Moment hierarchy for the spin-3/2 Heisenberg model on a modulated diamond lattice, J = (1, 1, 0.6, 0.5)

Spins 3/2 sit on an infinite diamond lattice with a periodic pattern of couplings. Its 3D cell has eight sites (A1 to A4, B1 to B4), and A4(−1,−1,0) is A4 shifted by (−1,−1,0) cells. Each cell's 16 bonds form four symmetry classes:
class 1, J₁ = 1: A1–A4(−1,−1,0), A2–A3 (making dimers)
class 2, J₂ = 1: A1–B1, A1–B3, A2–B2, A2–B4(0,0,1), A3–B1(0,1,0), A3–B3(0,1,1), A4–B2, A4–B4 (making chains)
class 3, J₃ = 0.6: A1–A4(0,−1,0), A2–A3(1,0,0) (making dimers)
class 4, J₄ = 0.5: B1–B2, B1–B2(−1,0,0), B3–B4, B3–B4(−1,0,0) (making chains)
H = Σ J Sᵢ·Sⱼ counts each bond once, with ħ = 1. Bound the ground-state energy per site, e.

Bounds and proved ranges are rounded outwards (lower ends down, upper ends up), and a tiny safety margin can shift even round values. Gaps and percentages come from the printed numbers.

Let c₁, c₂, c₃, c₄ be the means of ⟨S·S⟩ over each class. Then e = 0.25 c₁ + c₂ + 0.15 c₃ + 0.25 c₄. Squares give a first bound. Their four-spin terms cancel by S×S = iS, and an unbonded pair is given its extreme S·S.
Let S be A1's spin, and L₁ the spin of A4(−1,−1,0), L₂ the sum over B1, B3 and L₃ the spin of A4(0,−1,0). For U = −5.74 S − 1.18 L₁ − 1.5 L₂ − 0.69 L₃ + iS×(0.79 L₁ + L₂ + 0.46 L₃) and V = 8.61 + S·(0.79 L₁ + L₂ + 0.46 L₃),
  0 ≤ U†·U + V² = 197.6856 + 33.7309 S·L₁ + 41.92 S·L₂ + 20.2768 S·L₃ + 3.732775 L₁² + 9.465 L₁·L₂ + 4.3539 L₁·L₃ + 6L₂² + 5.52 L₂·L₃ + 1.2696 L₃².
On average S·L₁ = c₁, S·L₂ = 2c₂, S·L₃ = c₃, L₁² = 3.75, L₁·L₂ ≤ 4.5, L₁·L₃ ≤ 2.25, L₂² ≤ 12, L₂·L₃ ≤ 4.5 and L₃² = 3.75, so 33.7309 c₁ + 83.84 c₂ + 20.2768 c₃ ≥ −2340309/6400.
Let S be B1's spin, and L₂ the sum over A1, A3(0,−1,0) and L₄ the sum over B2, B2(−1,0,0). For U = −5.79 S − 1.5 L₂ − 0.96 L₄ + iS×(L₂ + 0.64 L₄) and V = 8.69 + S·(L₂ + 0.64 L₄),
  0 ≤ U†·U + V² = 201.231475 + 42.33 S·L₂ + 28.0128 S·L₄ + 6L₂² + 7.68 L₂·L₄ + 2.4576 L₄².
On average S·L₂ = 2c₂, S·L₄ = 2c₄, L₂² ≤ 12, L₂·L₄ ≤ 9 and L₄² ≤ 12, so 84.66 c₂ + 56.0256 c₄ ≥ −371.842675.
Multiplying by 0.007412 and 0.004462 and adding gives e ≥ −4.36954 + R, with the remainder R = −0.00002 c₁ + 0.00083 c₂ − 0.0003 c₃ + 0.00002 c₄ (rounded away from zero). Since c₁ ≤ 9/4, c₂ ≥ −15/4, c₃ ≤ 9/4 and c₄ ≥ −15/4, R ≥ −0.00391. So e ≥ −4.3735.

Any state bounds e from above. These repeat a unit along the given cell vectors, perhaps with commuting or disjoint gates on top, so that interval arithmetic can evaluate them on the infinite lattice.
optimized unit | repeated by | e ≤
eight unentangled spins | (1,0,0) (0,1,0) (0,0,1) | −3.7125 + 10⁻⁶
eight spins with 16 commuting gates exp(−iθSᶻSᶻ), one a bond, in local axes | (1,0,0) (0,1,0) (0,0,1) | −4.0576
two 8-site clusters | (2,0,0) (1,0,−1) (0,1,0) | −3.9512
one 8-site cluster joined by four 2-site gates | (1,0,0) (0,1,0) (0,0,1) | −4.0627

The matrix ⟨P†Q⟩ over any list of operators is positive semidefinite in every state. A ground state averaged over symmetries keeps its energy, so entries can be equated under translations and 8 point operations, and many vanish or coincide by spin symmetries and time reversal. Optimizing over the remaining entries, or moments, is a semidefinite program, whose dual certificate is verified in interval arithmetic. Lists are centred on A1 and B1, with 1 included, and reach is the sum of an operator's sites' distances from the centre, in bonds. For example, with A1, A4(−1,−1,0), B1 as sites 0 to 2, the matrix's real part, summed over components, includes
P \ Q | S₀ | S₁ | S₂ | iS₀×S₁ | iS₀×S₂
S₀ | 15/4 | c₁ | c₂ | −c₁ | −c₂
S₁ | c₁ | 15/4 | ⟨S₁·S₂⟩ | c₁ | 0
S₂ | c₂ | ⟨S₁·S₂⟩ | 15/4 | 0 | c₂
iS₀×S₁ | −c₁ | c₁ | 0 | 225/16 − c₁ − ⟨(S₀·S₁)²⟩ | (15/4)⟨S₁·S₂⟩ − Re⟨(S₀·S₁)(S₀·S₂)⟩
iS₀×S₂ | −c₂ | 0 | c₂ | (15/4)⟨S₁·S₂⟩ − Re⟨(S₀·S₁)(S₀·S₂)⟩ | 225/16 − c₂ − ⟨(S₀·S₂)²⟩

rung | operators added (how many at each centre) | moments | e ≥ | relative gap to −4.0627 | uncertified c₁, c₂, c₃, c₄ | seconds
1 | Sᵢ to reach 1 (5+5) | 12 | −6.1876 | 52% | −3.75, −3.75, −3.75, −3.75 | <0.1
2 | Sᵢ to reach 3 (41+41) | 153 | −6.1876 | 52% | −3.75, −3.75, −3.75, −3.75 | <0.1
3 | Sᵢ·Sⱼ on bonds to reach 3 (16+16) | 243 | −6.1876 | 52% | −3.75, −3.75, −3.75, −3.75 | <0.1
4 | Sᵢ×Sⱼ on bonds to reach 3 (16+16) | 399 | −4.2289 | 4.1% | −2.56, −2.65, −2.32, −2.37 | 0.2
5 | rank-2 SᵢSⱼ on bonds to reach 3 (16+16) | 399 | −4.2289 | 4.1% | −2.56, −2.65, −2.32, −2.37 | 0.2
6 | products of spins two steps apart to reach 2 (54+54) | 1057 | −4.1779 | 2.8% | −2.52, −2.62, −2.27, −2.35 | 0.8
7 | three-spin products to reach 2 (24+24) | 1258 | −4.1750 | 2.8% | −2.52, −2.62, −2.27, −2.35 | 1
8 | Sᵢ to reach 4 (83+83); Sᵢ·Sⱼ on bonds to reach 5 (52+52); Sᵢ×Sⱼ on bonds to reach 5 (52+52); rank-2 SᵢSⱼ on bonds to reach 5 (52+52) | 3917 | −4.1557 | 2.3% | −2.51, −2.61, −2.26, −2.33 | 18
Rank 2 is the symmetric traceless part of the tensor product, and pairs two steps apart get all three products. Three-spin products live on connected triples, as Sᵢ(Sⱼ·Sₖ) and Sᵢ·(Sⱼ×Sₖ). The levels of a two-arm star require 2c₂ ≥ −6, but rungs 1, 2 and 3 have −7.50, −7.50 and −7.50. Rung 4 has −5.30.

Starting from rung 7's −4.1750, each group of operators is either dropped or extended by one shell, and the extensions' gains were used to choose rung 8:
operators | e ≥ if dropped | next reach (how many) | moments | e ≥ if extended
Sᵢ | −4.3480 | 4 (83+83) | 2207 | −4.1617
Sᵢ·Sⱼ on bonds | −4.2004 | 5 (52+52) | 1830 | −4.1749
Sᵢ×Sⱼ on bonds | −4.2491 | 5 (52+52) | 2396 | −4.1621
rank-2 SᵢSⱼ on bonds | −4.1750 | 5 (52+52) | 2968 | −4.1750
products of spins two steps apart | −4.2128 | not run | – | –
three-spin products | −4.1779 | 3 (72+72) | 2377 | −4.1729
Dropping Sᵢ costs most, 0.173 or 154% of that rung's gap. Of the extensions that were run, that of Sᵢ gains most, 0.0133 or 12% of that rung's gap. Adding Sᵢ×Sⱼ on bonds gained 1.9587 at first, but only 0.0741 of that is lost by dropping them now.

Rung 8 raises the −4.3735 worked out above to −4.1557, with a separate certificate that isn't printed. So −4.1557 ≤ e ≤ −4.0627, which is 0.3502 to 0.4432 below the unentangled state's −3.7125. Quantum Monte Carlo on 1536 sites at temperature 1/20 gives an uncertified −4.1148 ± 0.0007, 44% of the way from the lower bound to the upper. Minimizing and maximizing a mean under rung 7 and e ≤ −4.0627 bounds it too.
symmetry-averaged mean | rung 8, uncertified | best trial state | proved range
c₁ | −2.513 | −2.501 | −3.016 to −1.798
c₂ | −2.605 | −2.595 | −2.786 to −2.328
c₃ | −2.265 | −2.108 | not run
c₄ | −2.329 | −2.106 | −2.666 to −1.702
S·S on A1–B2 (2 steps) | 2.021 | not run | 1.346 to 2.238
S·S on A1–A1(1,0,0) (2 steps) | 1.987 | not run | 1.142 to 2.243
S·S on A1–A4 (3 steps) | −1.976 | not run | −2.721 to −0.722
S·S on A1–A2(0,−1,0) (3 steps) | −2.004 | not run | not run
S·S on A1–A1(0,1,0) (4 steps) | 1.972 | not run | not run

At other values of the spin S, rung 7 and a state with commuting gates, its repeating unit and angles chosen afresh for each row, give these bounds, beside the rung's uncertified means, all divided by S²:
S | e/S² ≥ | e/S² ≤ | relative gap | c₁ | c₂ | c₃ | c₄ | S·S on A1–B2
1/2 | −2.3335 | −2.1533 | 8.4% | −1.34 | −1.59 | −0.93 | −1.08 | 0.71
1 | −1.9667 | −1.8852 | 4.3% | −1.18 | −1.26 | −1.00 | −1.06 | 0.86
2 | −1.8022 | −1.7637 | 2.2% | −1.09 | −1.12 | −1.01 | −1.03 | 0.93
5/2 | −1.7708 | −1.7403 | 1.8% | −1.07 | −1.09 | −1.01 | −1.03 | 0.95
3 | −1.7501 | −1.7249 | 1.5% | −1.06 | −1.08 | −1.01 | −1.02 | 0.96